# Selected configuration interaction with a rigorous bound on everything left out: 6 electrons in 6 orbitals of V(CO)(CH₃) with its C4–H7 bond stretched to 1.25 Å

V(CO)(CH₃), linear at the metal, with its C4–H7 bond stretched from 1.10 to 1.25 Å. Its heavy atoms lie in the xy plane. We keep 6 electrons in 6 localized ROHF/def2-SVP orbitals of the quintet, and freeze the other 40. Filled in the mean field: 1 = σ(C4–H7). Half filled: 2 = dxy(V), 3 = dyz(V), 4 = d(V), 5 = sd(V). Empty: 6 = σ*(C4–H7). The exchange integrals (pq|pq) listed below are rounded up, to keep the repulsion positive.

H = Σ h_pq E_pq + ½ Σ (pq|rs) (E_pq E_rs − δ_qr E_ps), where E_pq = a†_p↑ a_q↑ + a†_p↓ a_q↓. It is defined by these rounded integrals, in units of 5 millihartree, with h_pq = h_qp and (pq|rs) = (qp|rs) = (rs|pq). Any others are zero.
h11 = −388, h22 = −453, h33 = −453, h44 = −491, h55 = −403, h66 = −255, h12 = 10, h14 = 3, h15 = −1, h16 = −16, h24 = 8, h25 = −2, h26 = −6, h45 = 2, h56 = −1
(11|11) = 123, (11|22) = 39, (11|33) = 39, (11|44) = 42, (11|55) = 39, (11|66) = 117, (22|22) = 113, (22|33) = 105, (22|44) = 116, (22|55) = 90, (22|66) = 40, (33|33) = 113, (33|44) = 116, (33|55) = 89, (33|66) = 40, (44|44) = 143, (44|55) = 98, (44|66) = 42, (55|55) = 82, (55|66) = 39, (66|66) = 121
(12|12) = 1, (14|14) = 1, (15|15) = 1, (16|16) = 31, (23|23) = 4, (24|24) = 5, (25|25) = 3, (26|26) = 1, (34|34) = 5, (35|35) = 3, (45|45) = 5, (46|46) = 1, (56|56) = 1
(11|12) = 4, (11|14) = 1, (11|16) = −2, (11|26) = −3, (11|56) = −2, (22|12) = −4, (22|14) = −1, (22|16) = 4, (22|24) = −3, (22|25) = 1, (22|26) = 4, (22|45) = −3, (22|56) = 1, (33|12) = −3, (33|14) = −1, (33|16) = 4, (33|24) = −2, (33|26) = 4, (33|45) = 2, (33|56) = 1, (44|12) = −4, (44|14) = −1, (44|16) = 5, (44|24) = −4, (44|26) = 4, (44|45) = −1, (44|56) = 2, (55|12) = −3, (55|14) = −1, (55|16) = 4, (55|24) = −2, (55|26) = 3, (55|45) = −1, (55|56) = 1, (66|12) = 3, (66|14) = 1, (66|16) = 1, (66|26) = −3, (66|56) = −2
(12|16) = −1, (15|16) = −1, (16|26) = 2, (16|46) = 1

Proved bounds are rounded outwards, and the gaps between them come from the printed numbers. Means, estimates and other approximate numbers below are rounded one at a time, so a list of them can miss its exact total in the last digit, and one that shows as zero may just be small.

Let E be the lowest energy of 6 electrons with total spin 2. Diagonalizing H among a few configurations gives an upper bound, and second-order perturbation theory estimates what the others add. The aim is to turn that estimate into a lower bound, without using any matrix element between two of the others. Write n1 = E_11, T12 = E_12 + E_21 and so on.

## A cheap bound that depends only on the occupations

Let δn = n − (2, 1, 1, 1, 1, 0), and let X_pq be δn_p for p = q and T_pq for p < q. Let W = ½ Σ (pq|rs) X_pq X_rs, summed over p ≤ q and r ≤ s. Then H − W is a one-electron operator, which is h plus the mean field's Hartree potential, less its Hartree energy and the self-interaction ½ Σ (pr|rq) E_pq:
H − W = −1583 − 61.5 δn1 − 14.5 δn2 − 14.5 δn3 − 14 δn4 − 13.5 δn5 + 62.5 δn6 + 3 T12 + 0.5 T14 − T15 − 2.5 T16 + 0.5 T24 − 1.5 T25 + 3 T26 + T56
Completing the square on each T in W leaves a screened repulsion between the δn alone. Rounded, with its diagonal lowered until an exact Cholesky factorization shows that W − W′ is a sum of squares, it is
W′ = 44.5 δn1² + 35.5 δn2² + 40.5 δn3² + 50 δn4² + 29.5 δn5² + 46.5 δn6² + 73 δn1 δn2 + 68 δn1 δn3 + 77 δn1 δn4 + 65 δn1 δn5 + 88 δn1 δn6 + 73 δn2 δn3 + 76 δn2 δn4 + 61 δn2 δn5 + 70 δn2 δn6 + 82 δn3 δn4 + 64 δn3 δn5 + 67 δn3 δn6 + 68 δn4 δn5 + 74 δn4 δn6 + 62 δn5 δn6
Squaring a_p ± a_q and its adjoint shows that ±T_pq is at most n_p + n_q, at most 4 − n_p − n_q, and so at most 2. Bound each T in H − W by the first of these if the mean field puts fewer than two electrons in p and q, by the second if it puts more, and otherwise by 2. Then H ≥ M, where
M = −1600.5 − 57 δn1 − 14.5 δn2 − 14.5 δn3 − 13.5 δn4 − 13.5 δn5 + 58.5 δn6 + W′

From here on, write the occupations in a row, and measure energies from that of the mean-field determinant 211110, which is −1549. M is −51.5 there, so it is a poor bound by itself. But it is positive for most occupations, and only two of the 31 ways to occupy the orbitals with this spin have M ≤ 0:
211110: −51.5, 121110: −2

## Completing the square on the coupling

Let P project on some chosen occupations, with all their spin couplings, and Q on the rest. Take an energy L below the M of all the rest, and let D = Q (M − L) Q and C = Q H P. Then
H − L = (D + C)† D⁻¹ (D + C) + Q (H − M) Q + [P (H − L) P − C† D⁻¹ C].
The first two terms are nonnegative, so E ≥ L whenever the small matrix in brackets is. That matrix is second-order perturbation theory, with M in its denominators in place of the true energies. In each round below, the matrix in brackets was checked to be positive in exact arithmetic, and the upper bound, which is the lowest eigenvalue of PHP rounded up, was checked too. We stop if the two bounds differ by less than 1 millihartree plus 12% of the upper bound's size. Start with P as the occupations just listed.

## Round 1

P has two states. The upper bound is 0.00, and the highest L that works is −5.13. The lowest eigenvector x of the matrix in brackets has its main weights of about 1.00 on 211110.
For the main occupations outside P, the table shows the length v of the part of Hx that has them, the mean energy H̄ of that part, and how much it lowers the energy of x in perturbation theory and in the bound. The table has up to ten of them, those for which its last column is largest.

| occupations | v | H̄ | M | v²/(H̄ − L) | v²/(M − L) |
| --- | --- | --- | --- | --- | --- |
| 121101 | 0.01 | 116.0 | 70 | 0.00 | 0.00 |
| 111210 | 0.01 | 130.0 | 9.5 | 0.00 | 0.00 |
| 111120 | 1.00 | 101.0 | 1 | 0.01 | 0.16 |
| 111111 | 1.40 | 160.0 | 67 | 0.01 | 0.03 |
| 111012 | 1.00 | 291.0 | 169.5 | 0.00 | 0.01 |
| 101112 | 2.00 | 276.0 | 160 | 0.01 | 0.02 |
| 021111 | 0.98 | 252.0 | 114.5 | 0.00 | 0.01 |
| 011121 | 1.00 | 236.0 | 117.5 | 0.00 | 0.01 |
| 011112 | 31.01 | 268.0 | 191.5 | 3.52 | 4.89 |

Summed over everything outside P, with unrounded values, the energy of x is lowered by about 3.57 in perturbation theory and by 5.13 in the bound.
In the table, the difference is largest for 011112, so move that into P.

## Round 2

P has three states. The upper bound is −3.53, and the highest L that works is −3.87. The lowest eigenvector x of the matrix in brackets has its main weights of about 0.99 on 211110.

Summed over everything outside P, with unrounded values, the energy of x is lowered by about 0.07 in perturbation theory and by 0.33 in the bound.
The two bounds are now close, so stop here.

## Result

So −1552.87 ≤ E ≤ −1552.53 is proved for this Hamiltonian. The window is 0.34 wide (about 1.7 millihartree), against the 3.53 by which the upper bound lies below the mean-field determinant. Diagonalizing in floating point gives E ≈ −1552.61, which isn't part of the proof.

# The same method for 6 electrons in 5 orbitals of the triplet [CH]OCC=O

The triplet C₃H₄O₂ (SMILES [CH]OCC=O, with its heavy atoms numbered from the left). Bond lengths in Å: C1–H6 1.08. We keep 6 electrons in 5 localized ROHF/6-31G* orbitals of the triplet, and freeze the other 32. Filled in the mean field: 1 = σ(C1–H6), 2 = p(O2). Half filled: 3 = sp(C1), 4 = p(C1). Empty: 5 = σ*(C1–H6). The exchange integrals (pq|pq) listed below are rounded up, to keep the repulsion positive.

H = Σ h_pq E_pq + ½ Σ (pq|rs) (E_pq E_rs − δ_qr E_ps), where E_pq = a†_p↑ a_q↑ + a†_p↓ a_q↓. It is defined by these rounded integrals, in units of 10 millihartree, with h_pq = h_qp and (pq|rs) = (qp|rs) = (rs|pq). Any others are zero.
h11 = −294, h22 = −259, h33 = −247, h44 = −246, h55 = −198, h12 = 5, h13 = −4, h14 = 1, h15 = −30, h23 = −9, h24 = 4, h25 = 3, h34 = −1, h35 = 7, h45 = −1
(11|11) = 69, (11|22) = 30, (11|33) = 46, (11|44) = 48, (11|55) = 63, (22|22) = 71, (22|33) = 37, (22|44) = 37, (22|55) = 32, (33|33) = 59, (33|44) = 49, (33|55) = 45, (44|44) = 54, (44|55) = 47, (55|55) = 63
(12|12) = 1, (13|13) = 6, (14|14) = 6, (15|15) = 15, (23|23) = 5, (24|24) = 2, (25|25) = 2, (34|34) = 5, (35|35) = 5, (45|45) = 3
(11|13) = −4, (11|15) = 3, (11|23) = 4, (11|24) = −2, (11|25) = −2, (11|35) = 4, (11|45) = −1, (22|12) = −1, (22|15) = 5, (22|23) = −8, (22|24) = 4, (22|25) = 5, (22|34) = −1, (22|35) = −5, (22|45) = 1, (33|12) = 1, (33|13) = 6, (33|15) = 8, (33|23) = 6, (33|24) = −2, (33|25) = −2, (33|35) = −3, (33|45) = 1, (44|13) = 3, (44|14) = −1, (44|15) = 10, (44|23) = 4, (44|24) = −2, (44|25) = −2, (44|35) = −2, (55|13) = −4, (55|15) = 1, (55|23) = 4, (55|24) = −2, (55|25) = −2, (55|35) = 3, (55|45) = −1
(12|13) = 1, (12|35) = 1, (13|15) = 4, (13|23) = 1, (13|35) = −1, (13|45) = 1, (14|34) = 3, (14|35) = 1, (14|45) = 3, (15|23) = 1, (15|24) = −1, (15|35) = −4, (15|45) = 1, (23|24) = −2, (23|25) = −2, (24|25) = 1, (24|34) = 1, (34|45) = 1

Let E be the lowest energy of 6 electrons with total spin 1.

## A cheap bound that depends only on the occupations

Let δn = n − (2, 2, 1, 1, 0), and let X_pq be δn_p for p = q and T_pq for p < q. Let W = ½ Σ (pq|rs) X_pq X_rs, summed over p ≤ q and r ≤ s. Then H − W is a one-electron operator, which is h plus the mean field's Hartree potential, less its Hartree energy and the self-interaction ½ Σ (pr|rq) E_pq:
H − W = −1010.5 − 50.5 δn1 − 23.5 δn2 − 13 δn3 − 8 δn4 + 40 δn5 + 4 T12 − 3.5 T13 + T15 − 7 T23 + 3 T24 + 3.5 T25 − 2 T34 − 1.5 T35
Completing the square on each T in W leaves a screened repulsion between the δn alone. Rounded, with its diagonal lowered until an exact Cholesky factorization shows that W − W′ is a sum of squares, it is
W′ = 26 δn1² + 23.5 δn2² + 22 δn3² + 21.5 δn4² + 25.5 δn5² + 39 δn1 δn2 + 45 δn1 δn3 + 42 δn1 δn4 + 50 δn1 δn5 + 42 δn2 δn3 + 41 δn2 δn4 + 41 δn2 δn5 + 41 δn3 δn4 + 44 δn3 δn5 + 43 δn4 δn5
Squaring a_p ± a_q and its adjoint shows that ±T_pq is at most n_p + n_q, at most 4 − n_p − n_q, and so at most 2. Bound each T in H − W by the first of these if the mean field puts fewer than two electrons in p and q, by the second if it puts more, and otherwise by 2. Then H ≥ M, where
M = −1038.5 − 43 δn1 − 9.5 δn2 − 4 δn3 − 5 δn4 + 38.5 δn5 + W′

From here on, write the occupations in a row, and measure energies from that of the mean-field determinant 22110, which is −980. M is −58.5 there, so it is a poor bound by itself. But it is positive for most occupations, and only ten of the 35 ways to occupy the orbitals with this spin have M ≤ 0:
22110: −58.5, 22101: −11, 22011: −12.5, 21210: −49.5, 21120: −50, 21111: −2.5, 21021: −1, 12210: −16.5, 12120: −15, 11220: −12

## Completing the square on the coupling

In each round below, the matrix in brackets was checked to be positive in exact arithmetic, and the upper bound, which is the lowest eigenvalue of PHP rounded up, was checked too. Start with P as the occupations just listed.

## Round 1

P has twelve states. The upper bound is −0.04, and the highest L that works is −3.51. The lowest eigenvector x of the matrix in brackets has its main weights of about 1.00 on 22110.

| occupations | v | H̄ | M | v²/(H̄ − L) | v²/(M − L) |
| --- | --- | --- | --- | --- | --- |
| 20211 | 2.60 | 177.0 | 14.5 | 0.04 | 0.38 |
| 20121 | 1.29 | 179.0 | 14 | 0.01 | 0.10 |
| 20112 | 2.19 | 253.0 | 69.5 | 0.02 | 0.07 |
| 12111 | 3.45 | 86.5 | 24.5 | 0.13 | 0.42 |
| 12021 | 1.04 | 97.0 | 28 | 0.01 | 0.03 |
| 12012 | 4.08 | 159.0 | 72.5 | 0.10 | 0.22 |
| 11211 | 1.56 | 144.8 | 30.5 | 0.02 | 0.07 |
| 11121 | 1.54 | 146.0 | 32 | 0.02 | 0.07 |
| 02211 | 3.94 | 148.0 | 67.5 | 0.10 | 0.22 |
| 02112 | 15.08 | 192.0 | 110.5 | 1.16 | 1.99 |

Summed over everything outside P, with unrounded values, the energy of x is lowered by about 1.63 in perturbation theory and by 3.61 in the bound.
In the table, the difference is largest for 20211, 12111 and 02112, so move those into P.

## Round 2

P has 17 states. The upper bound is −1.40, and the highest L that works is −2.29. The lowest eigenvector x of the matrix in brackets has its main weights of about 0.99 on 22110.

| occupations | v | H̄ | M | v²/(H̄ − L) | v²/(M − L) |
| --- | --- | --- | --- | --- | --- |
| 20121 | 1.20 | 179.0 | 14 | 0.01 | 0.09 |
| 20112 | 2.09 | 253.0 | 69.5 | 0.02 | 0.06 |
| 12201 | 1.04 | 84.0 | 26 | 0.01 | 0.04 |
| 12102 | 0.97 | 147.0 | 72 | 0.01 | 0.01 |
| 12021 | 1.08 | 97.0 | 28 | 0.01 | 0.04 |
| 12012 | 4.70 | 159.0 | 72.5 | 0.14 | 0.30 |
| 11211 | 1.33 | 144.8 | 30.5 | 0.01 | 0.05 |
| 11121 | 1.41 | 146.0 | 32 | 0.01 | 0.06 |
| 11112 | 0.55 | 184.0 | 79.5 | 0.00 | 0.00 |
| 02211 | 4.36 | 148.0 | 67.5 | 0.13 | 0.27 |

Summed over everything outside P, with unrounded values, the energy of x is lowered by about 0.35 in perturbation theory and by 0.93 in the bound.
In the table, the difference is largest for 20121, 20112, 12012, 11211, 11121 and 02211, so move those into P.

## Round 3

P has 27 states. The upper bound is −1.71, and the highest L that works is −1.81. The lowest eigenvector x of the matrix in brackets has its main weights of about 0.99 on 22110.

Summed over everything outside P, with unrounded values, the energy of x is lowered by about 0.03 in perturbation theory and by 0.09 in the bound.
The two bounds are now close, so stop here.

## Result

So −981.81 ≤ E ≤ −981.71 is proved for this Hamiltonian. The window is 0.10 wide (about 1.0 millihartree), against the 1.71 by which the upper bound lies below the mean-field determinant. Diagonalizing in floating point gives E ≈ −981.74, which isn't part of the proof.

# The same method for one C–O π bond and two lone pairs of propiolactone

Propiolactone (C₃H₄O₂, SMILES O=C1CCO1, with its heavy atoms numbered from the left). Its heavy atoms lie in the xy plane. Bond lengths in Å: O1–C2 1.19. We keep 6 electrons in 6 localized RHF/6-31G orbitals, and freeze the other 32. Filled in the mean field: 1 = sp(O1), 2 = πz(O1–C2), 3 = p(O1). Empty: 4 = πz*(O1–C2), 5 = outer p(O1), 6 = outer sp(O1). Outer orbitals lie beyond the valence shells. The exchange integrals (pq|pq) listed below are rounded up, to keep the repulsion positive.

H = Σ h_pq E_pq + ½ Σ (pq|rs) (E_pq E_rs − δ_qr E_ps), where E_pq = a†_p↑ a_q↑ + a†_p↓ a_q↓. It is defined by these rounded integrals, in units of 5 millihartree, with h_pq = h_qp and (pq|rs) = (qp|rs) = (rs|pq). Any others are zero.
h11 = −828, h22 = −686, h33 = −739, h44 = −490, h55 = −407, h66 = −426, h15 = 43, h16 = 145, h24 = −146, h35 = 139, h36 = −41, h56 = −6
(11|11) = 176, (11|22) = 121, (11|33) = 140, (11|44) = 93, (11|55) = 122, (11|66) = 142, (22|22) = 120, (22|33) = 118, (22|44) = 103, (22|55) = 101, (22|66) = 103, (33|33) = 145, (33|44) = 94, (33|55) = 122, (33|66) = 118, (44|44) = 110, (44|55) = 83, (44|66) = 82, (55|55) = 115, (55|66) = 104, (66|66) = 127
(12|12) = 15, (13|13) = 21, (14|14) = 10, (15|15) = 9, (16|16) = 30, (23|23) = 6, (24|24) = 30, (25|25) = 3, (26|26) = 5, (34|34) = 3, (35|35) = 25, (36|36) = 8, (45|45) = 2, (46|46) = 3, (56|56) = 12
(11|15) = −13, (11|16) = −43, (11|24) = 40, (11|35) = −32, (11|36) = 9, (11|56) = 6, (22|15) = −7, (22|16) = −23, (22|24) = 20, (22|35) = −24, (22|36) = 7, (33|15) = −9, (33|16) = −30, (33|24) = 30, (33|35) = −33, (33|36) = 10, (33|56) = −1, (44|15) = −4, (44|16) = −15, (44|24) = −3, (44|35) = −17, (44|36) = 5, (55|13) = 8, (55|15) = −7, (55|16) = −23, (55|24) = 24, (55|35) = −23, (55|36) = 7, (55|56) = 6, (66|13) = −8, (66|15) = −8, (66|16) = −30, (66|24) = 30, (66|35) = −23, (66|36) = 6, (66|56) = −2
(12|14) = 11, (12|26) = −2, (12|45) = −1, (12|46) = −3, (13|15) = −5, (13|16) = 1, (13|35) = −1, (13|36) = −3, (13|56) = 12, (14|25) = −1, (14|26) = −2, (14|45) = −1, (14|46) = −2, (15|16) = 7, (15|24) = −4, (15|35) = 7, (15|36) = 4, (15|56) = −1, (16|24) = −15, (16|35) = 19, (16|36) = −7, (16|56) = −2, (23|25) = −1, (23|34) = 3, (23|45) = −1, (24|35) = −13, (24|36) = 4, (24|56) = 2, (25|26) = 1, (25|34) = −1, (25|45) = 1, (26|46) = 3, (34|45) = −1, (35|36) = −6

Let E be the lowest energy of 6 electrons with total spin 0.

## A cheap bound that depends only on the occupations

Let δn = n − (2, 2, 2, 0, 0, 0), and let X_pq be δn_p for p = q and T_pq for p < q. Let W = ½ Σ (pq|rs) X_pq X_rs, summed over p ≤ q and r ≤ s. Then H − W is a one-electron operator, which is h plus the mean field's Hartree potential, less its Hartree energy and the self-interaction ½ Σ (pr|rq) E_pq:
H − W = −2756 − 84.5 δn1 − 57.5 δn2 − 37 δn3 + 11 δn4 + 200 δn5 + 207.5 δn6 − 3 T15 − 6.5 T16 + 16.5 T24 − 7.5 T35 + 2.5 T36 + T56
Completing the square on each T in W leaves a screened repulsion between the δn alone. Rounded, with its diagonal lowered until an exact Cholesky factorization shows that W − W′ is a sum of squares, it is
W′ = 47 δn1² + 46 δn2² + 45.5 δn3² + 44.5 δn4² + 41 δn5² + 40.5 δn6² + 80 δn1 δn2 + 84 δn1 δn3 + 79 δn1 δn4 + 78 δn1 δn5 + 86 δn1 δn6 + 81 δn2 δn3 + 90 δn2 δn4 + 74 δn2 δn5 + 73 δn2 δn6 + 78 δn3 δn4 + 84 δn3 δn5 + 77 δn3 δn6 + 72 δn4 δn5 + 73 δn4 δn6 + 75 δn5 δn6
Squaring a_p ± a_q and its adjoint shows that ±T_pq is at most n_p + n_q, at most 4 − n_p − n_q, and so at most 2. Bound each T in H − W by the first of these if the mean field puts fewer than two electrons in p and q, by the second if it puts more, and otherwise by 2. Then H ≥ M, where
M = −2828 − 84.5 δn1 − 57.5 δn2 − 37 δn3 + 11 δn4 + 199 δn5 + 206.5 δn6 + W′

From here on, write the occupations in a row, and measure energies from that of the mean-field determinant 222000, which is −2633. M is −195 there, so it is a poor bound by itself. But it is positive for most occupations, and only nine of the 141 ways to occupy the orbitals with this spin have M ≤ 0:
222000: −195, 221100: −135, 220200: −51, 212100: −126, 211200: −64, 202200: −56, 122100: −87, 121200: −11, 112200: −18

## Completing the square on the coupling

In each round below, the matrix in brackets was checked to be positive in exact arithmetic, and the upper bound, which is the lowest eigenvalue of PHP rounded up, was checked too. Start with P as the occupations just listed.

## Round 1

P has nine states. The upper bound is −4.86, and the highest L that works is −22.51. The lowest eigenvector x of the matrix in brackets has its main weights of about 0.98 on 222000.

| occupations | v | H̄ | M | v²/(H̄ − L) | v²/(M − L) |
| --- | --- | --- | --- | --- | --- |
| 220020 | 24.77 | 524.0 | 287 | 1.12 | 1.98 |
| 211110 | 23.02 | 396.6 | 113.5 | 1.26 | 3.90 |
| 211101 | 7.31 | 375.5 | 129.5 | 0.13 | 0.35 |
| 121020 | 9.81 | 585.0 | 341 | 0.16 | 0.26 |
| 121011 | 34.37 | 619.0 | 340 | 1.84 | 3.26 |
| 121002 | 9.81 | 591.0 | 352 | 0.16 | 0.26 |
| 112110 | 6.73 | 427.4 | 166.5 | 0.10 | 0.24 |
| 112101 | 26.25 | 458.3 | 167.5 | 1.43 | 3.63 |
| 022200 | 9.64 | 360.0 | 46 | 0.24 | 1.36 |
| 022002 | 29.72 | 641.0 | 393 | 1.33 | 2.13 |

Summed over everything outside P, with unrounded values, the energy of x is lowered by about 8.47 in perturbation theory and by 18.56 in the bound.
In the table, the difference is largest for 220020, 211110, 121011, 112101, 022200 and 022002, so move those into P.

## Round 2

P has 18 states. The upper bound is −11.05, and the highest L that works is −13.39. The lowest eigenvector x of the matrix in brackets has its main weights of about 0.97 on 222000 and 0.02 on 202200.

| occupations | v | H̄ | M | v²/(H̄ − L) | v²/(M − L) |
| --- | --- | --- | --- | --- | --- |
| 220011 | 7.79 | 527.0 | 301 | 0.11 | 0.19 |
| 220002 | 7.39 | 540.0 | 328 | 0.10 | 0.16 |
| 211101 | 6.06 | 375.5 | 129.5 | 0.09 | 0.26 |
| 121020 | 9.38 | 585.0 | 341 | 0.15 | 0.25 |
| 121002 | 9.27 | 591.0 | 352 | 0.14 | 0.24 |
| 112110 | 5.60 | 425.0 | 166.5 | 0.07 | 0.17 |
| 101211 | 8.97 | 829.9 | 483 | 0.10 | 0.16 |
| 022020 | 8.34 | 645.0 | 412 | 0.11 | 0.16 |
| 022011 | 9.28 | 638.0 | 396 | 0.13 | 0.21 |
| 002202 | 7.12 | 853.0 | 536 | 0.06 | 0.09 |

Summed over everything outside P, with unrounded values, the energy of x is lowered by about 1.32 in perturbation theory and by 2.35 in the bound.
In the table, the difference is largest for 220011, 220002, 211101, 121020, 121002, 112110, 101211, 022020, 022011 and 002202, so move those into P.

## Round 3

P has 31 states. The upper bound is −12.08, and the highest L that works is −12.56. The lowest eigenvector x of the matrix in brackets has its main weights of about 0.96 on 222000 and 0.02 on 202200.

Summed over everything outside P, with unrounded values, the energy of x is lowered by about 0.29 in perturbation theory and by 0.51 in the bound.
The two bounds are now close, so stop here.

## Result

So −2645.56 ≤ E ≤ −2645.08 is proved for this Hamiltonian. The window is 0.48 wide (about 2.4 millihartree), against the 12.08 by which the upper bound lies below the mean-field determinant. Diagonalizing in floating point gives E ≈ −2645.33, which isn't part of the proof.